Counting the levels of BH⁵⁺ under −1.28 at R = 2.5

An electron in ℝ³ has H = −½Δ − 5/r_A − 1/r_B in atomic units, with A and B fixed 2.5 apart. How many states, not counting spin, lie below E = −1.28?

Intervals for energies are rounded outwards (lower ends down, upper ends up). The percentage comes from the printed numbers.

The united atom, of charge 6, has n < 15/4 there, or 1 + 4 + 9 = 14 states. The classical phase space holds 15.9. None of this is a proof.

With ξ = (r_A+r_B)/2.5, η = (r_B−r_A)/2.5 and axial angular momentum ±m, 2r_Ar_B(H + 1.28) splits into
X = −∂(ξ²−1)∂ + m²/(ξ²−1) + 4(ξ²−1) − 15ξ and Y = −∂(1−η²)∂ + m²/(1−η²) + 4(1−η²) − 10η.
Its positive prefactor keeps the number of negative directions, so each pair of eigenvalues with αᵢ + βⱼ < 0 is one level under −1.28, whose united-atom name has l = j+m and n = i+l+1. On Laguerre and Legendre series X and Y are diagonal plus squares. Dropping all squares gives αᵢ ≥ 4(2i+m+1) − m²/4 − 25.3125 and βⱼ ≥ l(l+1) − 10. Keeping the squares among the first N and L coefficients raises these floors, and setting the other coefficients to zero gives ceilings. That brackets the number of levels at each m:
N | L | m=0 | m=1 | m=2 | m≥3 | states | time
0 | 0 | 0–18 | 0–10 | 0–6 | 0–3 | 0–56 | 1 ms
2 | 3 | 5–14 | 3–7 | 1–2 | 0 | 13–32 | 4 ms
3 | 5 | 6–8 | 3 | 1 | 0 | 14–16 | 4 ms
4 | 7 | 7 | 3 | 1 | 0 | 15 | 6 ms

Here are the eigenvalues, each certified to a unit in its last place, and the last β with which each α has a negative sum. All of them grow with m, so the first empty m ends the list.
m = 0: α = −15.23, −9.12, 0.19, 12.10, …; β = −4.75, 4.53, 10.10, 15.01, 22.61, …. −15.23 pairs up to 15.01 (1sσ to 4fσ); −9.12 pairs up to 4.53 (2sσ, 3pσ); 0.19 pairs up to −4.75 (3sσ).
m = 1: α = −13.8, −5.4, 5.4, …; β = 0.8, 8.8, 15.0, …. −13.8 pairs up to 8.8 (2pπ, 3dπ); −5.4 pairs up to 0.8 (3pπ).
m = 2: α = −11.9, −1.8, …; β = 6.9, 14.7, …. −11.9 pairs up to 6.9 (3dδ).
m = 3: α = −9.8, …; β = 14.0, …. No sum is negative.
That makes exactly 7 + 2×(3 + 1) = 15 states.

Compared with the united atom, 4fσ has sunk below −1.28. As 15 > 14, merging the nuclei, which does bound the ground state from below, fails for excited ones. The last level in is 4fσ, in [−1.309, −1.308], and the first out is 4dσ, in [−1.191, −1.190]. Phase space was 6.0% too high.

At R = 5, X's last terms become 16(ξ²−1) − 30ξ, and Y's 16(1−η²) − 20η.
m = 0: α = −25.3, −12.4, 4.7, 25.0, …; β = −10.6, 6.6, 19.3, 23.8, 30.4, …. −25.3 pairs up to 23.8 (1sσ to 4fσ); −12.4 pairs up to 6.6 (2sσ, 3pσ); 4.7 pairs up to −10.6 (3sσ).
m = 1: α = −20.1, −4.8, 14.0, …; β = −1.1, 14.2, 24.3, …. −20.1 pairs up to 14.2 (2pπ, 3dπ); −4.8 pairs up to −1.1 (3pπ).
m = 2: α = −14.6, 2.8, …; β = 8.7, 22.2, …. −14.6 pairs up to 8.7 (3dδ).
m = 3: α = −8.9, …; β = 18.8, …. No sum is negative.
That makes exactly 7 + 2×(3 + 1) = 15 states.

At R = 10, X's last terms become 64(ξ²−1) − 60ξ, and Y's 64(1−η²) − 40η.
m = 0: α = −47.0, −18.4, 14.5, 50.9, …; β = −22.6, 10.5, 39.4, 51.9, …. −47.0 pairs up to 39.4 (1sσ to 3dσ); −18.4 pairs up to 10.5 (2sσ, 3pσ); 14.5 pairs up to −22.6 (3sσ).
m = 1: α = −33.8, −2.9, 31.8, …; β = −5.0, 26.1, 52.5, …. −33.8 pairs up to 26.1 (2pπ, 3dπ); −2.9 pairs up to −5.0 (3pπ).
m = 2: α = −20.4, 12.5, …; β = 12.6, 41.7, …. −20.4 pairs up to 12.6 (3dδ).
m = 3: α = −6.9, …; β = 30.3, …. No sum is negative.
That makes exactly 6 + 2×(3 + 1) = 14 states. From R = 2.5, the list loses 4fσ.